Exactly solvable pieces for the spin-1/2 Heisenberg model on the pendant-spin hexagonal close-packed lattice, J = (1, 3/4, −1)

Spins 1/2 sit on the infinite hexagonal close-packed lattice with one extra site hanging from every site. Its 3D cell has four sites (A1, A2, B1, B2), and A1(1,0,0) is A1 shifted by (1,0,0) cells. Each cell's 14 bonds form three symmetry classes:
class 1, J₁ = 1: A1–A1(1,0,0), A1–A1(0,1,0), A1–A1(1,1,0), A2–A2(1,0,0), A2–A2(0,1,0), A2–A2(1,1,0) (in a layer, making sheets)
class 2, J₂ = 3/4: A1–A2, A1–A2(−1,0,0), A1–A2(0,1,0), A1–A2(0,0,−1), A1–A2(−1,0,−1), A1–A2(0,1,−1) (between layers, making a connected net)
class 3, J₃ = −1: A1–B1, A2–B2 (to the pendant sites, making dimers)
H = Σ J Sᵢ·Sⱼ counts each bond once, with ħ = 1. Bound the ground-state energy per site, e.

Decimal bounds are rounded outwards (lower ones down, upper ones up). Gaps and percentages come from the printed numbers.

Let cₖ be the mean of ⟨S·S⟩ over class k. The classes have 3/2, 3/2 and 1/2 bonds per site, so e = (3/2)c₁ + (9/8)c₂ − (1/2)c₃. An operator inequality on a small piece, averaged over its symmetry copies, constrains c₁, c₂ and c₃ in any state. Minimizing e under such constraints gives a lower bound. A piece's sites are numbered as listed, and a sum of spins shares its letter with its quantum number.

Single bonds allow −3/4 ≤ c₁, c₂, c₃ ≤ 1/4, so e ≥ −67/32, with the optimum c = (−3/4, −3/4, 1/4).

Stars.
(a) On the six-arm star {A1, A1(1,0,0), A1(−1,0,0), A1(0,1,0), A1(0,−1,0), A1(1,1,0), A1(−1,−1,0)}, K = S₂+…+S₇ and T = S₁+K give S₁·K = (1/2)T(T+1) − (1/2)K(K+1) − 3/8, with minimum −2 at (K, T) = (3, 5/2) (next −3/2 at (2, 3/2), then −1 at (1, 1/2)). Its six bonds of class 1 give 6c₁ ≥ −2, which the last optimum's −9/2 violates.
(b) On the twelve-arm star {A1, A2, A1(1,0,0), A1(−1,0,0), A1(0,1,0), A1(0,−1,0), A2(−1,0,0), A2(0,1,0), A2(0,0,−1), A1(1,1,0), A1(−1,−1,0), A2(−1,0,−1), A2(0,1,−1)}, K = S₂+…+S₁₃ and T = S₁+K give S₁·K = (1/2)T(T+1) − (1/2)K(K+1) − 3/8, with minimum −7/2 at (K, T) = (6, 11/2) (next −3 at (5, 9/2), then −5/2 at (4, 7/2)). Its six class-1 and six class-2 bonds give 6c₁ + 6c₂ ≥ −7/2, which the last optimum's −9 violates.
By c₃ ≤ 1/4, (a) and (b), e = (1/2)(−c₃) + (1/16)(6c₁) + (3/16)(6c₁ + 6c₂) ≥ −1/8 − 1/8 − 21/32 = −29/32, now at c = (−1/3, −1/4, 1/4).

Simplices.
(c) On the triangle {A1, A1(1,0,0), A1(1,1,0)}, T = S₁+S₂+S₃ gives S₁·S₂ + S₁·S₃ + S₂·S₃ = (1/2)T(T+1) − 9/8, with minimum −3/4 at T = 1/2 (next 3/4 at 3/2). Its three bonds of class 1 give 3c₁ ≥ −3/4, which the last optimum's −1 violates.
(d) The triangle {A1, A2, A2(0,1,0)} has the levels of (c). Its bonds 2–3 (class 1) and 1–2, 1–3 (class 2) give c₁ + 2c₂ ≥ −3/4, which the last optimum's −5/6 violates.
By c₃ ≤ 1/4, (c) and (d), e = (1/2)(−c₃) + (5/16)(3c₁) + (9/16)(c₁ + 2c₂) ≥ −1/8 − 15/64 − 27/64 = −25/32, now at c = (−1/4, −1/4, 1/4).

Complete multipartite pieces.
(e) On the triangular bipyramid {A1, A1(1,0,0), A1(0,−1,0), A2, A2(0,0,−1)}, K = S₄+S₅ and T = S₁+S₂+S₃+K give S₁·S₂ + S₁·S₃ + S₁·K + S₂·S₃ + S₂·K + S₃·K = (1/2)T(T+1) − (1/2)K(K+1) − 9/8, with minimum −7/4 at (K, T) = (1, 1/2) (next −3/4 at (0, 1/2), then −1/4 at (1, 3/2)). Its bonds 1–2, 1–3, 2–3 (class 1) and 1–4, 1–5, 2–4, 2–5, 3–4, 3–5 (class 2) give 3c₁ + 6c₂ ≥ −7/4, which the last optimum's −9/4 violates.
By c₃ ≤ 1/4, (c) and (e), e = (1/2)(−c₃) + (5/16)(3c₁) + (3/16)(3c₁ + 6c₂) ≥ −1/8 − 15/64 − 21/64 = −11/16, now at c = (−1/4, −1/6, 1/4).

Pieces with weighted inner bonds.
(f) On the 6-site piece {A1, A1(1,0,0), A1(1,1,0), A1(0,−1,0), A2, A2(0,0,−1)}, K = S₁+S₂, L = S₅+S₆, M = S₄+L, N = S₃+M and T = K+N give 3K·N + 2S₄·L + 6S₁·S₂ = (3/2)T(T+1) − (3/2)N(N+1) + M(M+1) − L(L+1) + (3/2)K(K+1) − 21/4, with minimum −13/2 at (K, L, M, N, T) = (0, 1, 1/2, 0, 0), (0, 1, 1/2, 1, 1), (1, 1, 1/2, 1, 0) and (1, 1, 3/2, 2, 1) (next −9/2). Its five class-1 and six class-2 bonds, counted with their weights, give 18c₁ + 16c₂ ≥ −13/2, which the last optimum's −43/6 violates.
(g) On the three-triangle windmill {A1, A1(1,0,0), A1(0,−1,0), A1(−1,0,0), A1(−1,−1,0), A1(0,1,0), A1(1,1,0)}, K = S₂+S₃, L = S₄+S₅, M = S₆+S₇, N = K+L+M and T = S₁+N give 2S₁·N + S₆·S₇ + S₄·S₅ + S₂·S₃ = T(T+1) − N(N+1) + (1/2)M(M+1) + (1/2)L(L+1) + (1/2)K(K+1) − 3, with minimum −13/4 at (K, L, M, N, T) = (0, 0, 1, 1, 1/2), (0, 1, 1, 2, 3/2) and (1, 1, 1, 3, 5/2) (next −9/4), up to swapping like groups of sites. Its nine bonds of class 1, counted with their weights, give 15c₁ ≥ −13/4, which the last optimum's −15/4 violates.
By c₃ ≤ 1/4, (f) and (g), e = (1/2)(−c₃) + (9/128)(18c₁ + 16c₂) + (1/64)(15c₁) ≥ −1/8 − 117/256 − 13/256 = −81/128, now at c = (−13/60, −13/80, 1/4).

Trial states give upper bounds.
Point the spins in a plane, with A1 at 0°, A2 at 0°, B1 at 0°, B2 at 0°, and turn them by 150°, 150° and 0° per cell along the three axes. Then c₁ = (1/12)cos 60° + (1/6)cos 150°, c₂ = (1/12)cos 0° + (1/6)cos 150° and c₃ = (1/4)cos 0°, so e ≤ −0.3476.
Put A2 and B2 down and A1 and B1 up, reversing with each step along the second axis. Then 4 of 6, 4 of 6 and 0 of 2 bonds are antiparallel, so c = (−1/12, −1/12, 1/4) and e ≤ −11/32 = −0.34375.
On each antiparallel bond, with i up and j down, now apply exp(−2iθ SˣᵢSʸⱼ), and write s = sin θ, u = cos θ. These gates commute, and a partner of spin S shortens a site's mean spin by u^(2S). Summing 2S over a site's partners gives m = 8 (A1, A2) and 0 (B1, B2). With g = uᵐ⁻¹, a gated bond's ⟨S·S⟩ is multiplied by gᵢgⱼ + s(gᵢ + gⱼ), and any other's by u^(2S) for each partner that its ends don't share:
  c₁ = (1/12)u⁸ − (1/6)u¹⁴ − (1/3)su⁷
  c₂ = (1/12)u⁸ − (1/6)u¹⁴ − (1/3)su⁷
  c₃ = (1/4)u⁸
At s = 0.15, c ≈ (−0.1122, −0.1122, 0.2282) and e ≤ −0.4086.

Each row keeps the pieces above it, except in the last column. Gaps run from the exact fractions above to the −0.4086 of the gated state, relative to its magnitude.
pieces added | inequalities kept for these pieces (the strongest for each left side) | e ≥ | gap | e ≥ from these and single bonds
single bonds | 6 | −2.0938 | 412% | −2.0938
stars | 13 | −0.9063 | 122% | −0.9063
simplices | 3 | −0.7813 | 91% | −0.7813
complete multipartite pieces | 6 | −0.6875 | 68% | −0.8750
pieces with weighted inner bonds | 60 | −0.6329 | 55% | −0.6329
The last column also rests on:
  4c₁ ≥ −2, from equal weights on the square {A1, A1(1,0,0), A1(0,−1,0), A1(1,1,0)} (opposite corners first)
  4c₁ + 4c₂ ≥ −2, from equal weights on the square pyramid {A2, A1, A2(1,1,0), A1(1,0,0), A2(0,1,0)}
  for complete multipartite pieces, e = (1/2)(−c₃) + (3/32)(4c₁) + (9/32)(4c₁ + 4c₂) ≥ −1/8 − 3/16 − 9/16 = −7/8
Of the inequalities kept in all rows together, 73 aren't printed above, as no bound in the table needs them.

So −0.6329 ≤ e ≤ −0.4086. The gated state leaves slack 0.0218 in c₃ ≤ 1/4, 2.6852 in (f) and 1.5670 in (g). Multiplied by 1/2, 9/128 and 1/64, that is 5%, 84% and 11% of the gap of 0.2243. With e ≤ −0.4086, single bonds and the lettered inequalities force −0.217 ≤ c₁ ≤ 0.048; −0.316 ≤ c₂ ≤ 0.037; c₃ ≥ −0.199.